Exactly solvable pieces for the mixed-spin (2, 5/2) Heisenberg model on a bond-depleted simple cubic lattice, J = (3/4, −1/3, 1)

Spins 2 (A sites) and 5/2 (B sites) sit on an infinite simple cubic lattice with 4/9 of its bonds removed. Its 3D cell has three sites (A1, A2, B), and A1(1,0,0) is A1 shifted by (1,0,0) cells. Each cell's five bonds form three symmetry classes:
class 1, J₁ = 3/4: A1–A1(1,0,0), A2–A2(0,1,0) (making chains)
class 2, J₂ = −1/3: A1–B(0,0,1), A2–B (making three-site paths)
class 3, J₃ = 1: A1–A2 (making dimers)
H = Σ J Sᵢ·Sⱼ counts each bond once, with ħ = 1. Bound the ground-state energy per site, e.

Decimal bounds are rounded outwards (lower ones down, upper ones up). Gaps and percentages come from the printed numbers.

Let cₖ be the mean of ⟨S·S⟩ over class k. The classes have 2/3, 2/3 and 1/3 bonds per site, so e = (1/2)c₁ − (2/9)c₂ + (1/3)c₃. An operator inequality on a small piece, averaged over its symmetry copies, constrains c₁, c₂ and c₃ in any state. Minimizing e under such constraints gives a lower bound. A piece's sites are numbered as listed, and a sum of spins shares its letter with its quantum number.

Single bonds allow −6 ≤ c₁, c₃ ≤ 4 for spins 2 and 2 and −7 ≤ c₂ ≤ 5 for spins 2 and 5/2, so e ≥ −55/9, with the optimum c = (−6, 5, −6).

Stars.
(a) On the two-arm star {A1, A2, A1(1,0,0)}, K = S₂+S₃ and T = S₁+K give S₁·K = (1/2)T(T+1) − (1/2)K(K+1) − 3, with minimum −10 at (K, T) = (4, 2) (next −8 at (3, 1), then −7 at (4, 3)). Its bonds 1–3 (class 1) and 1–2 (class 3) give c₁ + c₃ ≥ −10, which the last optimum's −12 violates.
(b) On the three-arm star {A1, A2, A1(1,0,0), A1(−1,0,0)}, K = S₂+S₃+S₄ and T = S₁+K give S₁·K = (1/2)T(T+1) − (1/2)K(K+1) − 3, with minimum −14 at (K, T) = (6, 4) (next −12 at (5, 3), then −10 at (4, 2)). Its bonds 1–3, 1–4 (class 1) and 1–2 (class 3) give 2c₁ + c₃ ≥ −14, which the last optimum's −18 violates.
By c₂ ≤ 5, (a) and (b), e = (2/9)(−c₂) + (1/6)(c₁ + c₃) + (1/6)(2c₁ + c₃) ≥ −10/9 − 5/3 − 7/3 = −46/9, now at c = (−4, 5, −6).

Trial states give upper bounds.
Put A2 and B down and A1 up, reversing with each step along the first, second or third axis. Then 2 of 2, 0 of 2 and 1 of 1 bonds are antiparallel, so c = (−4, 5, −4) and e ≤ −40/9 < −4.4444.
On each antiparallel bond, with i up and j down, now apply exp(−2iθ SˣᵢSʸⱼ), and write s = sin θ, u = cos θ. These gates commute, and a partner of spin S shortens a site's mean spin by u^(2S). Summing 2S over a site's partners gives m = 12 (A1, A2) and 0 (B). With g = uᵐ⁻¹, a gated bond's ⟨S·S⟩ is multiplied by gᵢgⱼ + s(gᵢ + gⱼ), and any other's by u^(2S) for each partner that its ends don't share:
  c₁ = −4u²² − 8su¹¹
  c₂ = 5u¹²
  c₃ = −4u²² − 8su¹¹
At s = 0.07, c ≈ (−4.3347, 4.8548, −4.3347) and e ≤ −4.6910.

Each row keeps the pieces above it, except in the last column. Gaps run from the exact fractions above to the −4.6910 of the gated state, relative to its magnitude.
pieces added | inequalities kept for these pieces (the strongest for each left side) | e ≥ | gap | e ≥ from these and single bonds
single bonds | 6 | −6.1112 | 30% | −6.1112
stars | 9 | −5.1112 | 9.0% | −5.1112
Of the inequalities kept in all rows together, seven aren't printed above, as no bound in the table needs them.

So −5.1112 ≤ e ≤ −4.6910. The gated state leaves slack 0.1452 in c₂ ≤ 5, 1.3306 in (a) and 0.9959 in (b). Multiplied by 2/9, 1/6 and 1/6, that is 7.7%, 52.8% and 39.5% of the gap of 0.4202. With e ≤ −4.6910, the inequalities above force c₁ ≤ −3.159; c₂ ≥ 3.109; c₃ ≤ −1.739.